Young-diagram inequalities for the SU(4) bond-alternating diamond chain

For each n ∈ ℤ, the sites aₙ, bₙ and cₙ have four states (colours), P swaps two sites, and

H = Σₙ [−4 [P(aₙ, bₙ) + P(aₙ, cₙ)] + 6 [P(bₙ, aₙ₊₁) + P(cₙ, aₙ₊₁)] + 3 P(bₙ, cₙ)].

Bound the ground-state energy per cell, e, in exact rationals.

Bounds and percentage ranges are rounded outwards (lower ends down, upper ends up), but values after ≈ are rounded to the nearest. The gap and percentages come from the printed bounds.

Averaged over n, let x = ⟨P(aₙ, bₙ) + P(aₙ, cₙ)⟩/2, y = ⟨P(bₙ, aₙ₊₁) + P(cₙ, aₙ₊₁)⟩/2 and z = ⟨P(bₙ, cₙ)⟩, so that e = −8x + 12y + 3z. A block here is two groups of sites, with one coupling inside each and one between them. The sum P(A) of all swaps in a group equals Σ(column − row) over the boxes of its Young diagram, which has at most four rows and is written by row lengths. The swaps across are P(A; B) = P(A ∪ B) − P(A) − P(B), and α⊗β → γ gives the diagrams of A, B and A ∪ B. A block's lowest level, averaged over its images under the lattice's symmetries, is a linear inequality on the means, and a linear program combines these.

Single bonds give x ≤ 1, y ≥ −1 and z ≥ −1, so e ≥ −8 − 12 − 3 = −23.

Blocks of three sites:
- −2P(b₁, c₁; a₁) + P(b₁, c₁) is least for [11]⊗[1] → [21], at −2(0 + 1) + (−1) = −3, tied with [2]⊗[1] → [3], so −4x + z ≥ −3 (the last optimum had −5).
Then e = 2(−4x + z) + 12y + z ≥ −6 − 12 − 1 = −19. An optimal point is x = 1/2, y = −1, z = −1. Such blocks of four, five or six gain nothing in x, y and z alone.

All two-group blocks of up to six among seven consecutive sites (ordered a₁, b₁, c₁, a₂, …), with 11 unknowns, stay at −19.

From above, take products of antisymmetrized blocks. A swap is −1 inside one, and between blocks its mean is the chance of equal colours. Periods of 1, 2, 3 and 4 cells were searched.
- Single sites, repeated every two cells: give colour 1 to a₁, b₁, c₁ and colour 2 to a₂, b₂, c₂. Then x = 1, y = 0 and z = 1, so e ≤ −5.
- Pairs, repeated every two cells: antisymmetrize c₁a₂ in colours {1, 2} and c₂a₃ in colours {1, 3}; give colour 2 to b₂ and colour 3 to b₁. Then x = (2×1/2 + 2×1/4)/4 = 3/8, y = (−2×1 + 2×0)/4 = −1/2 and z = 0, so e ≤ −9.
- Up to four sites, repeated every cell: antisymmetrize b₁c₁a₂ in colours {1, 2, 3}. Then x = 1/3, y = −1 and z = −1, so e ≤ −53/3 ≈ −17.6667.

Numerically, weighted clusters of 8 sites certify e ≥ −17.993 (2 s for the best cluster tried), and a matrix-product state of bond dimension 32 certifies e ≤ −17.979 (3 s). The gap between the rational bounds −19 and −53/3 is 1.333, about 6.8% of the best upper bound's depth below the infinite-temperature energy of 1.75. By the numerical bounds, the rational lower bound's own error is 75 to 77% of that gap.

The matrix-product state has x = 0.4033, y = −0.9794 and z = −1.0000 (uncertified). Its excess over −19 is the sum of each inequality's slack times its multiplier:

inequality | slack | multiplier | product
−4x + z ≥ −3 | 0.3868 | 2 | 0.7736
y ≥ −1 | 0.0206 | 12 | 0.2472
z ≥ −1 | 0.0000 | 1 | 0.0000

These products, from the rounded means, add up to 1.0208.